Using the spin of an open shell in a 2-RDM bound: 6 electrons in 7 orbitals of BeC at 2.65 Å

BeC, with its nuclei 2.65 Å apart along z. We keep 6 electrons in 7 delocalized ROHF/cc-pVTZ orbitals of the triplet, named by their main parts, and freeze the other 4. Filled in the mean field: 1 = s(C), 2 = s(Be). Half filled: 3 = px(C), 4 = py(C). Empty: 5 = pz(Be) − pz(C), 6 = py(Be), 7 = pz(Be) + pz(C).

H = Σ h_pq E_pq + ½ Σ (pq|rs)(E_pq E_rs − δ_qr E_ps), where E_pq = a_p†a_q + b_p†b_q, and a and b annihilate up and down electrons. Our bounds are for this finite model, defined by these rounded integrals, with h_pq = h_qp, (pq|rs) = (qp|rs) = (rs|pq) and all others zero. Repulsion integrals under 8 were replaced by their mean field. All energies are in millihartree.
h11 = −2660, h22 = −1503, h33 = −2297, h44 = −2297, h55 = −1771, h66 = −1264, h77 = −1861, h12 = 91, h15 = −4, h17 = 127, h25 = −311, h27 = 34, h46 = 78, h57 = 492
(11|11) = 560, (11|22) = 221, (11|33) = 543, (11|44) = 543, (11|55) = 350, (11|66) = 193, (11|77) = 421, (22|22) = 333, (22|33) = 212, (22|44) = 212, (22|55) = 289, (22|66) = 333, (22|77) = 284, (33|33) = 566, (33|44) = 510, (33|55) = 331, (33|66) = 185, (33|77) = 397, (44|44) = 566, (44|55) = 331, (44|66) = 188, (44|77) = 397, (55|55) = 330, (55|66) = 270, (55|77) = 346, (66|66) = 363, (66|77) = 263, (77|77) = 398
(12|12) = 17, (13|13) = 111, (14|14) = 111, (15|15) = 57, (17|17) = 64, (25|25) = 63, (26|26) = 69, (27|27) = 38, (34|34) = 28, (35|35) = 14, (37|37) = 18, (45|45) = 14, (47|47) = 18, (56|56) = 13, (57|57) = 126, (67|67) = 12
(11|12) = −41, (11|15) = −14, (11|17) = −43, (11|25) = 91, (11|27) = −20, (11|46) = −36, (11|57) = −167, (22|12) = 21, (22|15) = 22, (22|25) = −15, (22|27) = 28, (22|46) = 8, (22|57) = 54, (33|12) = −42, (33|15) = −17, (33|17) = −41, (33|25) = 84, (33|27) = −18, (33|46) = −34, (33|57) = −155, (44|12) = −42, (44|15) = −17, (44|17) = −41, (44|25) = 84, (44|27) = −18, (44|46) = −39, (44|57) = −155, (55|17) = −16, (55|25) = 19, (55|46) = −9, (55|57) = −32, (66|12) = 24, (66|15) = 23, (66|25) = −24, (66|27) = 32, (66|46) = 12, (66|57) = 64, (77|12) = −9, (77|15) = 14, (77|17) = −40, (77|25) = 51, (77|46) = −16, (77|57) = −75
(12|15) = 26, (12|17) = −13, (12|25) = −9, (12|27) = 15, (12|46) = 8, (12|57) = 32, (13|23) = −14, (13|37) = −12, (14|16) = −10, (14|24) = −14, (14|26) = 12, (14|47) = −12, (15|17) = −50, (15|27) = 21, (15|57) = 22, (17|57) = 13, (25|27) = 19, (25|57) = −57, (26|56) = −12, (26|67) = 15, (27|57) = 25, (35|37) = −13, (45|47) = −13, (46|57) = 21

How cheaply can we narrow the window on the energy E of the lowest triplet, and how much comes from its spin alone? The variational 2-RDM (two-electron reduced density matrix) lower bound, or bootstrap, is a semidefinite program. Its unknowns are the one- and two-body moments (expectation values), and it minimizes ⟨H⟩ under conditions that the true state meets. The moments that it finds, the minimizer, need not be those of any state. They can be taken real, and averaged over spin rotations and the changes of orbitals' signs that leave H unchanged. For an open shell, averaging over rotations makes the program smaller but the bound weaker. We start with the sum rules ⟨N⟩ = 6, ⟨E_pq N⟩ = 6⟨E_pq⟩ and ⟨S²⟩ = 2, and with ⟨O†O⟩ ≥ 0 for every O that removes two electrons (the P condition), adds two (Q) or moves one (G). Our plan from the start is to take the state with Sz = S in place of the average over rotations. In the first step we compare that with some cheap conditions, and then we set a target for the gap. At each later step we try further conditions, going on to larger ones, up to a limit, if none gains much. We shortlist them by their results, and from that list keep the cheapest that meets the target, or else the cheapest that gains at least three quarters as much as the best.

For orbital 1, say, α1 = a1†a1, β1 = b1†b1, α1′ = 1 − α1, n1 = E11, q1 = n1 − 1, S1 is its spin, and z1 and s1 project on zero and single occupation. A configuration lists the number of electrons in each orbital. The upper bound comes from a truncated configuration-interaction (CI) trial state, here multireference CISD (up to two electrons moved from 2211000 or 2011200), at −7945.81. Its main configurations, with their weights rounded down, are 2211000 89.3%, 2011200 3.8%, 2011020 2.8%, 2011101 0.86%, 0211101 0.68%, 1111101 0.63%. We build several such states with the help of full CI, which is affordable here, and pick one with a small error. Full CI also guides the search, by showing how much is left to gain. Numbers are computed in floating point unless they are called proved. Proved bounds are rounded outwards. Unproved energies and gains can be off by 1 in their last digit, as we round them so that they add up. Working uses the printed numbers, an expectation value given without working uses the unrounded moments, and a 0 may be a small number rounded.

Step 1. P, Q and G give −7979.75, which leaves a gap of 33.94. We show a few of the moments, rounded, in units of 10⁻³. We mostly pick ones that differ a lot from the trial state's, or that a test below depends on.
moment | meaning | trial state | minimizer
n5 | electrons in orbital 5 | 114 | 650
s3 | px(C) singly occupied | 1000 | 645
z1 | s(C) empty | 16 | 62
S1·S4 | spin correlation of s(C) and py(C) | 1 | 21
S3·S5 | spin correlation of px(C) and orbital 5 | 0 | 72
S4·S5 | spin correlation of py(C) and orbital 5 | 0 | 129
E75 | an electron from orbital 5 to orbital 7 | 14 | −192
Against the trial state, the minimizer changes the terms of H that move no electrons by +108.0. Among the others, it saves most on moving an electron from orbital 5 to orbital 7 (−43.8), then an electron from s(Be) to orbital 7 (−28.1), then a pair from s(C) to px(C) (−21.1).

In this step we search separately for inequalities that involve the total spin, and reserve up to two numbered tests for them, even if other kinds of test promise more. To find the other numbered tests, we scan thousands of simple inequalities at the minimizer, and pick a few that it breaks, favouring short ones with a large estimated gain. For contrast, we sometimes add one that it meets.

(1) Let T = S1 + S5, the spin of s(C) and orbital 5, and R = S − T. They must couple to spin 1, so T·S = ½(S² + T² − R²) is 0 if T² = 0, and otherwise has these ranges: T² = ¾, −½ to 1; T² = 2, −1 to 2. So 4 T² − 3 T·S ≥ 0.
⟨T²⟩ = ⟨¾ s1 + ¾ s5 + 2 S1·S5⟩ = ¾(11) + ¾(513) + 2(9) = 411
⟨T·R⟩ = ⟨S1·S2 + S1·S3 + S1·S4 + S1·S6 + S1·S7 + S2·S5 + S3·S5 + S4·S5 + S5·S6 + S5·S7⟩ = −12 + 19 + 21 + (−1) + 8 + (−34) + 72 + 129 + 2 + 6 = 210
With T·S = T² + T·R, ⟨4 T² − 3 T·S⟩ = ⟨T² − 3 T·R⟩ = 411 − 3(210) = −219, which is impossible. The trial state gives 49. Mixing in 219/268 ≈ 82% of the trial state would repair it, so alone it can close at most that much of the gap.

(2) While s(C) holds one electron, the other orbitals have spin ½ or 3/2, to make 1 in all. Then S1·S = ½(S² + S1² − (S − S1)²) is 1 or −½. So S1·S ≤ s1.
⟨S1·S⟩ = ⟨¾ s1 + S1·S2 + S1·S3 + S1·S4 + S1·S5 + S1·S6 + S1·S7⟩ = ¾(11) + (−12) + 19 + 21 + 9 + (−1) + 8 ≈ 52
⟨s1 − S1·S⟩ = 11 − 52 = −41, which is impossible. The trial state gives 5.4.

(3) The spin of py(C) can couple to s(C) only while that holds one electron, and S1·S4 is −¾ in a singlet and ¼ in a triplet. So S1·S4 ≤ ¼ s1.
⟨¼ s1 − S1·S4⟩ = ¼(11) − 21 = −18.25, which is impossible. The trial state gives 1.6.

Erdahl's T1 condition is ⟨O†O + OO†⟩ ≥ 0 for any sum O of products of three annihilators. The three-body terms cancel. T2 is like T1, but for products of a creator followed by two annihilators. Braces limit O to some orbitals. Three sets in braces give the orbitals for each of O's three factors. Doublet or quartet limits O to that spin. We can ask that a few orbitals have a positive reduced density matrix, with only the electron numbers and spins that the other orbitals can complete. Its higher moments are new unknowns, shared with any other condition on those orbitals.
A condition's cost is its number of Lagrange multipliers: one for an equation or inequality, and r(r + 1)/2 for each spin block with r rows, which makes 3724 for P, Q and G. Its least eigenvalue is that of its matrix at the current minimizer, in the moments' units, with a row for each distinct product of operators. Its gain is the rise in the bound when we add it and solve again. A density matrix has a row for each allowed state. Higher moments are chosen to make the least eigenvalue as large as possible, even where kept conditions share them.
Instead of averaging over rotations, we can take the member |ψ⟩ of the multiplet with Sz = S. Its up and down moments are then separate unknowns, the sum rules say that N↑ − 4, N↓ − 2 and S₊ = Σ a_p†b_p annihilate it, and each block has one change in Sz instead of one spin.
To search for good orbitals for a type of condition, we estimate the gains of many choices, solve with up to three of the most promising, and list the best. Other candidates may just take the orbitals of a numbered test. In all we solve with 16 conditions, and list 10.
condition | cost | least eigenvalue | gain
(3) alone | 1 | – | 1.13
(1) alone | 1 | – | 0.68
(2) alone | 1 | – | 1.37
(2) for every choice of orbitals | 7 | – | 1.85
(1) for every choice of orbitals | 21 | – | 0.93
density matrix of {1,3,7} | 104 | −2.6 | 3.26
T2 on {1,7}†{1,2}{3,4} | 172 | −30 | 6.41
quartet T1 on {1,2,4,5,6,7} | 210 | −19 | 0.77
density matrices of {1,2,4}, {1,3,7} and {1,4,7} | 312 | −2.9 | 7.24
P, Q and G for Sz = S | 10675 | – | 21.27
Taking Sz = S gains most in this table, but we put a low cap on the others' cost. Adding all of T1 instead would gain 13.11 at a cost of 6958. As planned, we take Sz = S from now on, and the gap falls to 12.67. We set a target of 1.5.

Step 2. The unit is now 10⁻⁴.
moment | meaning | trial state | minimizer
n5 | electrons in orbital 5 | 1142 | 4626
z1 | s(C) empty | 157 | 304
α4 − β4 | spin density of py(C) | 9964 | 7771
α5 − β5 | spin density of orbital 5 | 0 | 2888
E75 | an electron from orbital 5 to orbital 7 | 137 | −1175

(4) This tests the amplitude for moving two electrons from s(C) and s(Be) to orbitals 5 and 7 with the T2 operators u = b1†a1a2, v = b4†a1a6 and w = b1†a5a7, writing (u,v) for ⟨u†v + vu†⟩.
(u,u) = ⟨α1β1′α2 + α1′β1α2′⟩ = ⟨β1′ − α1′β1′ + α1′α2′ − β1′α2′⟩ = 391 − 304 + 131 − 306 = −88, which is already impossible
(v,v) = ⟨α1β4′α6 + α1′β4α6′⟩ = ⟨α6 + α1′β4 − α1′α6 − β4α6⟩ = 555 + 141 − 125 − 87 = 484
(w,w) = ⟨β1′α5α7 + β1α5′α7′⟩ = ⟨1 − β1′ − α5 − α7 + β1′α5 + β1′α7 + α5α7⟩ = 10000 − 391 − 3757 − 1046 + 252 + 289 + 261 = 5608
(u,v) = ⟨−a6†b1†b4a2⟩ = −110
(u,w) = ⟨a5†a7†a2a1⟩ = −457
(v,w) = 0
For O = 10u + 2v + w, (O,O) = 100(−88) + 4(484) + 5608 + 40(−110) + 20(−457) + 4(0) = −14796, which is impossible. The trial state gives 8516.

(5) X = α1′ + α2′ − β1′ takes integer values, so X(X − 1) ≥ 0.
⟨½X(X − 1)⟩ = ⟨β1′ − α1′β1′ + α1′α2′ − β1′α2′⟩ = 391 − 304 + 131 − 306 = −88, which is impossible. The trial state gives 52.

T2′ extends T2 by letting each of its two squares add its own single annihilators, on any of the same orbitals, to O. Spin-resolved P, Q and G count only the part of O|ψ⟩ whose spin equals its Sz = M ≥ 0. With O′ = [S₊, O] and O″ = [S₊, O′], its squared norm is ⟨O†O⟩ − ⟨O′†O′⟩/(2M + 2) + ⟨O″†O″⟩/(2(2M + 2)(2M + 3)).
We solve with 21 conditions, and list 12. From a long list like this one we also drop some at random, but never the best of all.
condition | cost | least eigenvalue | gain
(4) with any coefficients | 6 | −142 | 0.37
density matrix of {1,2} | 26 | – | 0.26
(5) for every choice of orbitals | 42 | – | 0.19
density matrix of {1,5,7} | 218 | – | 1.06
T1 on {1,2,5,7} | 620 | −187 | 0.87
T2 on {1,5,7}†{1}{1,2,5,7} | 1020 | −133 | 1.56
spin-resolved Q | 1687 | −27 | 0.15
spin-resolved P | 1687 | −97 | 0.58
T2 on {1,2,5,7}†{1,2}{5,7} | 2624 | −142 | 2.10
T1 on {1,2,5,6,7} | 2660 | −203 | 2.03
T2′ on {1,2,5,7}†{1,7}{1,5,7} | 2912 | −161 | 1.94
spin-resolved G | 7301 | −104 | 1.69
We keep T2 on {1,2,5,7}†{1,2}{5,7}, and the gap falls to 10.57.

Step 3.
moment | meaning | trial state | minimizer
n5 | electrons in orbital 5 | 1142 | 4432
q3 | excess electrons in px(C) | 0 | −1746
α4 − β4 | spin density of py(C) | 9964 | 7969
α5 − β5 | spin density of orbital 5 | 0 | 2793
E75 | an electron from orbital 5 to orbital 7 | 137 | −1165

(6) X = α3 + β3 − β1′ takes integer values, so X(X − 1) ≥ 0.
⟨½X(X − 1)⟩ = ⟨β1′ − β1′α3 − β1′β3 + α3β3⟩ = 459 − 430 − 91 + 21 = −41, which is impossible. The trial state gives 0.

We solve with 18 conditions, and list 12.
condition | cost | least eigenvalue | gain
density matrix of {1,3} | 26 | – | 0.17
(6) for every choice of orbitals | 42 | – | 0.12
T1 on {1,2}{3,4}{3,4,6} | 548 | −77 | 0.46
T2 on {1,2,5}†{1}{2,5,7} | 846 | −71 | 0.30
T2′ on {1,7}†{1,3}{1,4} | 854 | −46 | 0.19
density matrices of {1,3,7}, {1,4,6}, {1,4,7} and {2,5,7} | 872 | – | 1.61
spin-resolved Q | 1687 | −16 | 0.09
spin-resolved P | 1687 | −107 | 0.52
T1 on {1,2,5,6,7} | 2660 | −167 | 1.18
T2′ on {1,2,5,7}†{1,5}{1,2,5,7} | 6272 | −118 | 1.80
T2 on {1,2,5,7}†{1,2,5}{2,5,7} | 7080 | −127 | 2.27
spin-resolved G | 7301 | −115 | 1.10
We keep T2′ on {1,2,5,7}†{1,5}{1,2,5,7}, and the gap falls to 8.77.

Step 4.
moment | meaning | trial state | minimizer
n5 | electrons in orbital 5 | 1142 | 4258
q3 | excess electrons in px(C) | 0 | −1871
α3 − β3 | spin density of px(C) | 9980 | 7917
α5 − β5 | spin density of orbital 5 | 0 | 2607
E75 | an electron from orbital 5 to orbital 7 | 137 | −1114
Against the trial state, the minimizer changes the terms of H that move no electrons by +61.7. Among the others, it saves most on moving an electron from orbital 5 to orbital 7 (−33.6), then an electron from s(Be) to orbital 7 (−13.2).

(7) W = S1·S2 − 3 S1·S3 vanishes unless s(C) has an unpaired electron. If only orbital 2 has one too, W ≥ −¾, and if only 3 has, W ≥ −¾. If both have, W is −½ in the quartet and ½ ± ½√13 in the doublets. So, rounding down, W ≥ −(11/8) s1.
⟨(11/8) s1 + S1·S2 − 3 S1·S3⟩ = (11/8)(195) + (−50) − 3(56) ≈ 50, so it holds. The trial state gives 96.

(8) This tests the spins and occupations of s(C), px(C) and py(C) with the T1 operators u = b1a3b4, v = b1b3a4 and w = b2b3a6.
(u,u) = ⟨β1α3β4 + β1′α3′β4′⟩ = ⟨β1′ − β1′α3 − β1′β4 + α3β4⟩ = 408 − 380 − 137 + 139 = 30
(v,v) = ⟨β1β3α4 + β1′β3′α4′⟩ = ⟨β1′ − β1′β3 − β1′α4 + β3α4⟩ = 408 − 88 − 345 + 88 = 63
(w,w) = ⟨β2β3α6 + β2′β3′α6′⟩ = ⟨β2′ − β2′β3 − β2′α6 + β3α6⟩ = 1327 − 100 − 506 + 48 = 769
(u,v) = ⟨−a3†b4†b3a4⟩ = 97
(u,w) = 0
(v,w) = ⟨a6†b2†b1a4⟩ = −122
For O = 6u − 6v − w, (O,O) = 36(30) + 36(63) + 769 − 72(97) − 12(0) + 12(−122) = −4331, which is impossible. The trial state gives 591.

(9) O = 3 a5a7 − a2a5 leads to M = 0, and has O′ = −a5b2 − b5a2 + 3 a7b5 + 3 b7a5 and O″ = 2 b5b2 − 6 b7b5.
⟨O†O⟩ = ⟨α5 − α2′α5 + 9 α5α7 + 6 a7†a2α5⟩ = 3433 − 820 + 9(218) + 6(−684) = 471
⟨O′†O′⟩ = ⟨α5 + β5 − β2′α5 − α2′β5 − 2 a2†b5†b2a5 + 9 β5α7 + 9 α5β7 − 18 a5†b7†b5a7 + 6 a7†a2β5 − 6 a7†b5†b2a5 − 6 a5†b7†b5a2 + 6 b7†b2α5⟩ = 3433 + 825 − 908 − 495 − 2(48) + 9(151) + 9(86) − 18(18) + 6(−107) − 6(198) − 6(42) + 6(−7) = 2444
⟨O″†O″⟩ = ⟨4 β5 − 4 β2′β5 + 36 β5β7 + 24 b7†b2β5⟩ = 4(825) − 4(713) + 36(30) + 24(−17) = 1120
So the part with that spin has a squared norm proportional to 12⟨O†O⟩ − 6⟨O′†O′⟩ + ⟨O″†O″⟩ = 12(471) − 6(2444) + 1120 = −7892, which is impossible. The trial state gives 716.

We solve with 17 conditions, and list 12.
condition | cost | least eigenvalue | gain
(9) alone | 1 | – | 0.11
(8) alone | 1 | – | 0.14
(8) with any coefficients | 6 | −59 | 0.15
density matrix of {2,5,7} | 218 | – | 0.44
spin-resolved P | 1687 | −109 | 0.48
spin-resolved Q | 1687 | −23 | 0.10
T1 on {2,4,5,6,7} | 2660 | −187 | 0.94
T2′ on {2,5,6,7}†{2,5}{2,5,6,7} | 6272 | −70 | 0.89
T2 on {1,2,5,7}†{1,2,5}{2,5,7} | 7080 | −76 | 0.74
spin-resolved G | 7301 | −112 | 0.82
T1 on {1,2,4,5,6,7} | 8610 | −205 | 2.25
T2′ on {2,4,5,6,7}†{2,5,6,7}{2,5,6,7} | 15450 | −139 | 2.19
We keep T1 on {1,2,4,5,6,7}, and the gap falls to 6.52.

Step 5.
moment | meaning | trial state | minimizer
q3 | excess electrons in px(C) | 0 | −1941
s3 | px(C) singly occupied | 10000 | 7997
α3 − β3 | spin density of px(C) | 9980 | 7856
α5 − β5 | spin density of orbital 5 | 0 | 2055
E75 | an electron from orbital 5 to orbital 7 | 137 | −866

(10) This tests the amplitude for moving two electrons from px(C) to s(Be) and orbital 7 with the T1 operators u = b1a3b3 and v = b1b2a7.
(u,u) = ⟨β1α3β3 + β1′α3′β3′⟩ = ⟨β1′ − β1′α3 − β1′β3 + α3β3⟩ = 348 − 324 − 88 + 31 = −33, which is already impossible
(v,v) = ⟨β1β2α7 + β1′β2′α7′⟩ = ⟨α7 + β1′β2′ − β1′α7 − β2′α7⟩ = 841 + 187 − 183 − 287 = 558
(u,v) = ⟨−a7†b2†b3a3⟩ = 55
For O = 9u − v, (O,O) = 81(−33) + 558 − 18(55) = −3105, which is impossible. The trial state gives 34.

(11) X = α3 + β3 − α1′ takes integer values, so X(X − 1) ≥ 0.
⟨½X(X − 1)⟩ = ⟨α1′ − α1′α3 − α1′β3 + α3β3⟩ = 241 − 231 − 83 + 31 = −42, which is impossible. The trial state gives 0.

We solve with 14 conditions, and list 12.
condition | cost | least eigenvalue | gain
density matrix of {1,3} | 26 | – | 0.10
T1 on {1}{2,3}{3,7} | 122 | −47 | 0.13
T1 on {1,2,3,7} | 620 | −52 | 0.15
spin-resolved Q | 1687 | −16 | 0.05
spin-resolved P | 1687 | −54 | 0.22
T2 on {1,6,7}†{1,6}{2,4,6,7} | 4884 | −40 | 0.13
spin-resolved G | 7301 | −96 | 0.53
T2 on {1,2,5,7} | 8432 | −46 | 0.45
T2′ on {2,4,5,6,7}†{2,5,6,7}{2,5,6,7} | 15450 | −71 | 0.82
T2′ on {2,5,6,7}†{2,5,7}{2,4,5,6,7} | 18362 | −91 | 0.90
T2 on {1,2,4,5,6,7}†{2,5,6,7}{1,2,5,6,7} | 45480 | −86 | 1.56
T2 on {1,4,5,6,7}†{1,5,6,7}{2,4,6,7} | 46520 | −81 | 0.89
We keep T2 on {1,2,4,5,6,7}†{2,5,6,7}{1,2,5,6,7}, and the gap falls to 4.96.

Step 6.
moment | meaning | trial state | minimizer
q3 | excess electrons in px(C) | 0 | −1745
s3 | px(C) singly occupied | 10000 | 8209
α3 − β3 | spin density of px(C) | 9980 | 8070
α5 − β5 | spin density of orbital 5 | 0 | 1850
E75 | an electron from orbital 5 to orbital 7 | 137 | −785

(12) This tests the spins and occupations of s(C), px(C) and py(C) with the T1 operators u = b1a3b4 and v = b1b3a4.
(u,u) = ⟨β1α3β4 + β1′α3′β4′⟩ = ⟨β1′ − β1′α3 − β1′β4 + α3β4⟩ = 350 − 326 − 65 + 67 = 26
(v,v) = ⟨β1β3α4 + β1′β3′α4′⟩ = ⟨β1′ − β1′β3 − β1′α4 + β3α4⟩ = 350 − 80 − 307 + 74 = 37
(u,v) = ⟨−a3†b4†b3a4⟩ = 59
For O = u − v, (O,O) = 26 + 37 − 2(59) = −55, which is impossible. The trial state gives 2.7.

We solve with 11 conditions, and list 9.
condition | cost | least eigenvalue | gain
(12) with any coefficients | 3 | −27 | 0.04
T1 on {1}{3}{4} | 14 | −28 | 0.04
density matrix of {1,3,7} | 218 | – | 0.21
spin-resolved P | 1687 | −40 | 0.10
spin-resolved Q | 1687 | −25 | 0.06
T1 on {3}{1,5,6,7}{1,2,3,4,5,6,7} | 2760 | −42 | 0.29
spin-resolved G | 7301 | −99 | 0.36
T2′ on {1,2,3,4,5,7}†{1,3}{1,4,7} | 12702 | −35 | 0.18
T2′ on {2,5,6,7}†{2,5,7}{2,4,5,6,7} | 18362 | −28 | 0.35
We keep T1 on {3}{1,5,6,7}{1,2,3,4,5,6,7}, and the gap falls to 4.67.

We stop here, at our limit of six steps.

The bound falls short of the target. All three spin-resolved conditions, in place of our additions, would leave 10.66. Leaving out each addition in turn would lose 0.00, 0.02, 0.59, 1.48 and 0.29. For comparison, P, Q and G for Sz = S would leave 7.44 with all of T1 at a cost of 23016, or 1.19 with all of T2′ at a cost of 276276.

For the conditions that we kept, the Lagrange multipliers write H as a constant plus terms with nonnegative expectation values (a sum-of-squares certificate, too long to print). Rounding them and the trial state, checking in exact arithmetic and rounding the result outwards proves −7950.49 ≤ E ≤ −7945.81.
Evaluating the certificate in the trial state shows where the remaining gap is, rounded so as to add up: 0.51 in P, 0.45 in Q, 1.25 in G, 0.14 in T2′ on {1,2,5,7}†{1,5}{1,2,5,7}, 0.36 in T1 on {1,2,4,5,6,7}, 1.90 in T2 on {1,2,4,5,6,7}†{2,5,6,7}{1,2,5,6,7} and 0.06 in T1 on {3}{1,5,6,7}{1,2,3,4,5,6,7}. The other condition has under 0.01. Full CI gives −7946.57, so 0.76 of the gap is the trial state's own error.